Bounds on the lowest ²Eu and ⁴A₂g levels of He₄H₂⁷⁺ (regular octahedron, R = 1.25 bohr)

Three electrons move in the continuum around fixed nuclei: He(1) and He(2) are the poles of a regular octahedron with every edge R, and He(3), H(1), He(4) and H(2) go round its equator, where R = 1.25. In atomic units Ĥ = h₁ + h₂ + h₃ + 1/r₁₂ + 1/r₁₃ + 1/r₂₃, with h = −∇²/2 − 2/r_He(1) − 2/r_He(2) − 2/r_He(3) − 1/r_H(1) − 2/r_He(4) − 1/r_H(2). Energies omit the nuclear repulsion, 8·2/1.25 + 4·4/1.25 + 1/1.7678 + 2·4/1.7678 ≈ 30.691. The point group is D4h, with He(1) at (0, −0.88, 0) and H(1) at (0, 0, 0.88) and the others placed by symmetry. In each of the sectors ²Eu (transforming like x) and ⁴A₂g (transforming like xy(x² − y²)), the levels are E₀ ≤ E₁ ≤ …, with each multiplet counted once. Enclose E₀.

Bounds are rounded outwards (lower ones and ρ down, upper ones up). Percentage gaps come from the printed numbers.

The simplest bound unites the centres. With the hydrogen-like g_A = −∇²/2 − 10/r_A, h = (1/5)g_He(1) + (1/5)g_He(2) + (1/5)g_He(3) + (1/10)g_H(1) + (1/5)g_He(4) + (1/10)g_H(2), so dropping the repulsion and filling each g's shells gives at least −112.5 for doublets (1s² 2s) and −75 for quartets (1s 2s 2p). The states of h below −2.51 are counted by the eigenvalues above 1 of its Birman–Schwinger kernel. Expanding that in 1710 Sturmians, with a bound on the rest, shows that eigenvalue number 27 is at most 0.959, so there are only 26: 5×a₁g + 4×eu + 3×a₂u + 2×b₁g + 2×b₂g + 2×eg + b₂u + b₁u. Gaussian orbitals |i⟩ approximate those, and 2×a₁g + b₂g + eg more allow for correlation. Bounds on their residuals prove h ≥ Σ eᵢ|i⟩⟨i| − 2.51(1 − P), where P projects on all 31. These are the main ones used below, with their radius about the centre of charge, their mean inverse distance from each kind of centre (which shows where they sit) and their e:

orbital | √⟨r²⟩ | ⟨1/r_He(1)⟩ | ⟨1/r_H(1)⟩ | e
1a₁g | 0.857 | 1.14 | 0.99 | −9.213
1eu | 1.05 | 1.16 | 0.82 | −7.511
1a₂u | 1.12 | 0.82 | 1.23 | −6.435
1b₁g | 1.19 | 1.19 | 0.74 | −6.067
2a₁g | 1.3 | 0.87 | 1.00 | −5.132
2eu | 2.0 | 0.63 | 0.54 | −3.808
3eu | 1.8 | 0.71 | 0.59 | −3.332

Without repulsion a configuration has its bare energy, the sum of its e. Bazley's projection restores part of the repulsion: by Cauchy–Schwarz, 1/r₁₂ is at least the operator that is (Q r₁₂ Q)⁻¹ on a set Q of orbital pairs and 0 elsewhere. One use of it is to split Ĥ into pairs, as half the sum of hᵢ + hⱼ + 2/rᵢⱼ. Each term is then above −15.284 (³Eu) as a triplet and −16.465 (¹A₁g) as a singlet. That gives (3/4)(−15.284 − 16.465) ≥ −23.812 for doublets, which have on average 3/2 pairs of each kind, and (3/2)(−15.284) ≥ −22.926 for quartets, whose three pairs are all triplets. With the three projected repulsions kept together, a state with an electron outside P is only known to lie above the other two electrons' bound plus that electron's −2.51. That is a ceiling on the bounds, at −17.407 − 2.51 = −19.917 for doublets and −15.994 − 2.51 = −18.504 for quartets. With all pairs in Q, the sectors with the lowest bounds are:

sector | lowest configuration | bare | configurations | E₀ ≥
²Eu | (1a₁g)² 1eu | −9.213 − 9.213 − 7.511 = −25.937 | 1264 | −23.297
²A₂u | (1a₁g)² 1a₂u | −9.213 − 9.213 − 6.435 = −24.861 | 683 | −22.276
²B₁g | (1a₁g)² 1b₁g | −9.213 − 9.213 − 6.067 = −24.493 | 608 | −22.048
²B₂g | 1a₁g (1eu)² | −9.213 − 7.511 − 7.511 = −24.235 | 666 | −21.839
²A₁g | 1a₁g (1eu)² | −9.213 − 7.511 − 7.511 = −24.235 | 730 | −21.671
⁴A₂g | 1a₁g (1eu)² | −9.213 − 7.511 − 7.511 = −24.235 | 281 | −22.029
⁴Eg | 1a₁g 1eu 1a₂u | −9.213 − 7.511 − 6.435 = −23.159 | 562 | −20.958
⁴Eu | 1a₁g 1eu 1b₁g | −9.213 − 7.511 − 6.067 = −22.791 | 572 | −20.682
⁴B₂u | 1a₁g 1a₂u 1b₁g | −9.213 − 6.435 − 6.067 = −21.715 | 272 | −19.558
⁴A₁u | (1eu)² 1a₂u | −7.511 − 7.511 − 6.435 = −21.457 | 266 | −19.253

The next bare energies in ²Eu are 1a₁g 1eu 1b₁g at −22.791, (1eu)³ at −22.533 and (1a₁g)² 2eu at −22.234. The next bare energies in ⁴A₂g are 1a₁g 1eu 2eu at −20.532, (1eu)² 2a₁g at −20.154 and 1a₁g 1eu 3eu at −20.056. With Q limited to pairs of the lowest orbitals (49 s in all), the ceiling and the first two levels' bounds are:

orbitals | ²Eu ceiling | E₀ ≥ | E₁ ≥ | ⁴A₂g ceiling | E₀ ≥ | E₁ ≥
3 | −19.995 | −23.489 | −22.114 | −18.556 | −22.171 | −19.926
4 | −19.986 | −23.479 | −22.114 | −18.556 | −22.171 | −19.926
5 | −19.981 | −23.444 | −21.280 | −18.548 | −22.152 | −19.847
7 | −19.949 | −23.389 | −21.248 | −18.529 | −22.120 | −19.828
12 | −19.942 | −23.346 | −20.765 | −18.516 | −22.064 | −19.339
17 | −19.938 | −23.335 | −20.523 | −18.514 | −22.056 | −18.973
26 | −19.930 | −23.319 | −20.512 | −18.509 | −22.044 | −18.808
28 | −19.921 | −23.304 | −20.503 | −18.505 | −22.032 | −18.797
31 | −19.917 | −23.297 | −20.500 | −18.504 | −22.029 | −18.794

For a normalized ψ of K symmetrized correlated Gaussians, λ = ⟨Ĥ⟩ is an upper bound and r = (Ĥ − λ)ψ is the residual. If λ < ρ ≤ E₁, then (Ĥ − E₀)(Ĥ − ρ) ≥ 0, which gives Temple's E₀ ≥ λ − ‖r‖²/(ρ − λ). Even with half its kinetic energy, h is certified to stay above −11.4. So with T the electrons' kinetic energy and any s > 0, Ĥ + c ≥ (T + s)/2 for c = 34.2 + s/2. Dividing the product by Ĥ + c discounts the residual's short wavelengths, and gives the weighted bound E₀ ≥ λ − μ(ρ + c)/(ρ − λ) for a certified μ ≥ 2⟨r|(T + s)⁻¹|r⟩. Both norms are rounded up far enough to cover the rounding of λ.

²Eu has ρ = −20.5, s = 5 and c = 36.7:

K | λ | ‖r‖² | μ | Temple's bound | weighted bound | seconds
1 | −22.458 | 16.5 | 0.926 | −30.89 | −30.120 | 0.2
2 | −22.866 | 15.5 | 0.503 | −29.42 | −26.311 | 0.4
4 | −23.059 | 11.4 | 0.214 | −27.52 | −24.414 | 1
8 | −23.119 | 9.54 | 0.111 | −26.77 | −23.806 | 3.5
16 | −23.159 | 6.20 | 0.0459 | −25.50 | −23.439 | 9.9
32 | −23.175 | 4.11 | 0.0168 | −24.72 | −23.277 | 34
64 | −23.1814 | 2.12 | 0.00492 | −23.973 | −23.2112 | 130

In the last row ρ − λ = 2.6814, so the weighted bound subtracts 0.00492·16.2/2.6814 ≤ 0.0298.

⁴A₂g has ρ = −18.794, s = 5 and c = 36.7:

K | λ | ‖r‖² | μ | Temple's bound | weighted bound | seconds
1 | −21.603 | 18.8 | 0.619 | −28.30 | −25.549 | 0.6
2 | −21.860 | 14.2 | 0.212 | −26.50 | −23.099 | 1.1
4 | −21.924 | 9.75 | 0.0853 | −25.04 | −22.412 | 3.2
8 | −21.954 | 7.19 | 0.0373 | −24.23 | −22.166 | 7.5
16 | −21.9673 | 4.23 | 0.0109 | −23.31 | −22.0289 | 22
32 | −21.9712 | 2.11 | 0.00288 | −22.636 | −21.9875 | 68
64 | −21.97223 | 0.902 | 0.000727 | −22.257 | −21.97633 | 240

In the last row ρ − λ = 3.17823, so the weighted bound subtracts 0.000727·17.906/3.17823 ≤ 0.00410.

Here are the lower bounds together. In brackets is each one's gap to the best upper bound, relative to the ionization energy (the ion's ground energy, from a separate trial function, less this level's upper bound: −17.361 + 23.181 = 5.820 for ²Eu) and the mean electron repulsion (2.198 for ⁴A₂g).

method | ²Eu | ⁴A₂g
united centres | −112.5 (1535%) | −75 (2413%)
bare | −25.937 (47%) | −24.235 (103%)
pairs | −23.812 (11%) | −22.926 (43%)
Bazley, 31 orbitals | −23.297 (2.0%) | −22.029 (2.6%)
Temple | −23.973 (14%) | −22.257 (13%)
weighted | −23.2112 (0.51%) | −21.97633 (0.19%)
E₀ ∈ | [−23.2112, −23.1814] | [−21.97633, −21.97223]

⁴A₂g − ²Eu is in [1.20507, 1.23897], and the first row whose bound on ⁴A₂g proves that order is "pairs". Adding at least 30.691 for the centres puts ²Eu above 7.479, at least 13.479 above separated ground-state He⁺ + He⁺ + He⁺ + He²⁺ + H⁺ + H⁺ (−2 − 2 − 2 = −6). Adding at least 30.691 for the centres puts ⁴A₂g above 8.714, at least 14.714 above separated ground-state He⁺ + He⁺ + He⁺ + He²⁺ + H⁺ + H⁺. The lowest doublet is ²Eu, as the same methods give ²A₂u ≥ −22.276, ²B₁g ≥ −22.048, ²B₂g ≥ −21.839 and at least −21.671 in every other sector. The lowest quartet is ⁴A₂g, as the same methods give ⁴Eg ≥ −20.958, ⁴Eu ≥ −20.682, ⁴B₂u ≥ −19.558 and at least −19.253 in every other sector. The last trial functions have these means, which are not bounds (Σ runs over the electrons or their pairs, and equivalent centres are averaged):

state | kinetic energy | r₁₂ | Σ1/rᵢⱼ | Σ1/r_He(1) | Σ1/r_H(1)
²Eu | 6.734 | 1.39 | 2.605 | 3.381 | 2.738
⁴A₂g | 8.265 | 1.53 | 2.198 | 3.413 | 2.564